Casimir inequalities for a spin-½ Heisenberg strip with one site, two triangles and one square per cell

Each site n ∈ ℤ has a spin Sₙ of length ½ (ħ = 1), and

H = Σₙ [Sₙ·Sₙ₊₁ + 4 (Sₙ·Sₙ₊₃ + Sₙ·Sₙ₊₄)].

Bound the ground-state energy per site, e, in exact rationals by adding angular momenta.

Bounds and percentage ranges are rounded outwards (lower ends down, upper ends up), but a fraction's decimal after ≈ is rounded to the nearest. The gap and percentages come from the printed bounds.

Averaged over n, let x = ⟨Sₙ·Sₙ₊₁⟩, y = ⟨Sₙ·Sₙ₊₃⟩ and z = ⟨Sₙ·Sₙ₊₄⟩, so that e = x + 4y + 4z. A block here is two groups of spins, with one coupling inside each and one between them. The pairs in a group of total length A add up to [A(A + 1) − Σs(s + 1)]/2, and groups of lengths A ≥ B have a scalar product in [−B(A + 1), AB]. A block's lowest level is a linear inequality on the means, and a linear program combines these.

Single bonds give x ≥ −3/4, y ≥ −3/4 and z ≥ −3/4, so e ≥ −3/4 − 3 − 3 = −27/4 = −6.75.

Blocks of three spins:
- (S₁ + S₂ + S₅)² ≥ 3/4 (spin ½ or more) puts its three pairs' sum at or above (3/4 − 3×3/4)/2, so x + y + z ≥ −3/4 (the last optimum had −9/4).
- S₄·(S₁ + S₇) ≥ −½×(1 + 1), so y ≥ −1/2 (was −3/4).
- S₅·(S₁ + S₉) ≥ −½×(1 + 1), so z ≥ −1/2 (was −3/4).
Then e = (x + y + z) + 3y + 3z ≥ −3/4 − 3/2 − 3/2 = −15/4 = −3.75. An optimal point is x = 1/4, y = −1/2, z = −1/2.

Blocks of four spins:
- S₅·(S₁ + S₂ + S₈) ≥ −½×(3/2 + 1), so 2y + z ≥ −5/4 (was −3/2).
- S₅·(S₁ + S₂ + S₉) ≥ −½×(3/2 + 1), so y + 2z ≥ −5/4 (was −3/2).
Then e = (x + y + z) + (2y + z) + (y + 2z) ≥ −3/4 − 5/4 − 5/4 = −13/4 = −3.25. An optimal point is x = 1/12, y = −5/12, z = −5/12.

Blocks of five spins:
- S₅·(S₁ + S₂ + S₈ + S₉) ≥ −½×(2 + 1), so y + z ≥ −3/4 (was −5/6).
Then e = (x + y + z) + 3(y + z) ≥ −3/4 − 9/4 = −3. An optimal point is x = 0, y = −1/4, z = −1/2. Such blocks of six gain nothing in x, y and z alone.

Bring in the uncoupled p = ⟨Sₙ·Sₙ₊₆⟩, q = ⟨Sₙ·Sₙ₊₇⟩ and r = ⟨Sₙ·Sₙ₊₈⟩, which must cancel in the end:
- With S₁ + S₂ + S₈ + S₉ of length 0, 1 or 2, 4 S₅·(S₁ + S₂ + S₈ + S₉) + S₁·S₂ + S₁·S₈ + S₁·S₉ + S₂·S₈ + S₂·S₉ + S₈·S₉ is at least 0 − 3/2 = −3/2, −4 − 1/2 = −9/2 or −6 + 3/2 = −9/2, so 2x + 8y + 8z + p + 2q + r ≥ −9/2.
- With S₁ + S₃ + S₄ + S₈ of length 0, 1 or 2, −(S₂ + S₉)·(S₁ + S₃ + S₄ + S₈) + S₁·S₃ + S₁·S₄ + S₁·S₈ + S₃·S₄ + S₃·S₈ + S₄·S₈ is at least 0 − 3/2 = −3/2, −1 − 1/2 = −3/2 or −2 + 3/2 = −1/2, so −2x + y + z − 2p + q − r ≥ −3/2.
- With S₁ + S₂ of length 0 or 1, −2 S₈·(S₁ + S₂) + S₁·S₂ is at least 0 − 3/4 = −3/4 or −1 + 1/4 = −3/4, so x − 2p − 2q ≥ −3/4.
- With S₁ + S₂ of length 0 or 1, −2 S₉·(S₁ + S₂) + S₁·S₂ is at least 0 − 3/4 = −3/4 or −1 + 1/4 = −3/4, so x − 2q − 2r ≥ −3/4.
- S₁·S₈ ≤ ½×½, so q ≤ 1/4.
Then e = (15/31)(2x + 8y + 8z + p + 2q + r) + (4/31)(−2x + y + z − 2p + q − r) + (7/62)(x − 2p − 2q) + (11/62)(x − 2q − 2r) − (16/31)q ≥ −135/62 − 6/31 − 21/248 − 33/248 − 4/31 = −337/124 ≈ −2.7177. An optimal point is x = 23/124, y = −15/62, z = −15/31, p = 27/124, q = 1/4, r = 27/124.

All two-group blocks of up to six among nine consecutive spins, with 8 unknowns, give e ≥ −2.6862 from 7 inequalities, a separate certificate that is not printed. The uncoupled p, q and r were picked with hindsight, by trying subsets of the means in this program's certificate.

From above, take products of blocks in which two groups at full length are coupled to their least total spin. The projection theorem gives the moments, and a bond between blocks has their product. Periods of 1, 2, 3, 4 and 6 sites were searched.
- Single spins, repeated every six sites: point S₁, S₅, S₆ up and S₂, S₃, S₄ down. Then x = (−2×1/4 + 4×1/4)/6 = 1/12, y = −1/4 and z = (2×1/4 − 4×1/4)/6 = −1/12, so e ≤ −5/4 = −1.25.
- Pairs, repeated every two sites: couple S₁ with S₄ to a singlet, so that ⟨S₁·S₄⟩ = −3/4. Then x = 0, y = (−3/4 + 0)/2 = −3/8 and z = 0, so e ≤ −3/2 = −1.5.
- Up to four spins, repeated every six sites: couple S₁ with S₄ to a singlet, so that ⟨S₁·S₄⟩ = −3/4; couple S₂ + S₉ (spin 1) with S₅ + S₆ (spin 1) to a singlet, so that, for example, ⟨S₂·S₅⟩ = −1/2. Then x = (5×0 + 1/4)/6 = 1/24, y = (−3/4 − 2×1/2 + 3×0)/6 = −7/24 and z = (4×0 − 2×1/2)/6 = −1/6, so e ≤ −43/24 ≈ −1.7917.

Numerically, weighted clusters of 13 spins certify e ≥ −2.603 (10 s), and a matrix-product state of bond dimension 32 certifies e ≤ −2.378 (0.9 s). The gap between the rational bounds −2.6862 (from all two-group blocks) and −43/24 is 0.895, about 38% of |e| ≈ 2.378. By the numerical bounds, the rational lower bound's own error is 9 to 35% of that gap.

The matrix-product state has x = 0.1316, y = −0.3176, z = −0.3099, p = 0.1000, q = 0.1703 and r = 0.1028 (uncertified). Its excess over −337/124, which includes its own error, is the sum of each inequality's slack times its multiplier:

inequality | slack | multiplier | product
2x + 8y + 8z + p + 2q + r ≥ −9/2 | 0.2866 | 15/31 | 0.1387
−2x + y + z − 2p + q − r ≥ −3/2 | 0.4768 | 4/31 | 0.0615
x − 2p − 2q ≥ −3/4 | 0.3410 | 7/62 | 0.0385
x − 2q − 2r ≥ −3/4 | 0.3354 | 11/62 | 0.0595
q ≤ 1/4 | 0.0797 | 16/31 | 0.0411

These products, from the rounded means, add up to 0.3393.

With coupling J on the y and z bonds, e = x + Jy + Jz. Keep to coupled pairs. Other blocks then matter too:
- S₂·(S₁ + S₃) ≥ −½×(1 + 1), so x ≥ −1/2.

J | optimal x, y, z | e ≥
0 to 1 | −1/2, −1/4, 0 | −1/2 − (1/4)J
1 to 8 | 0, −1/2, −1/4 | −(3/4)J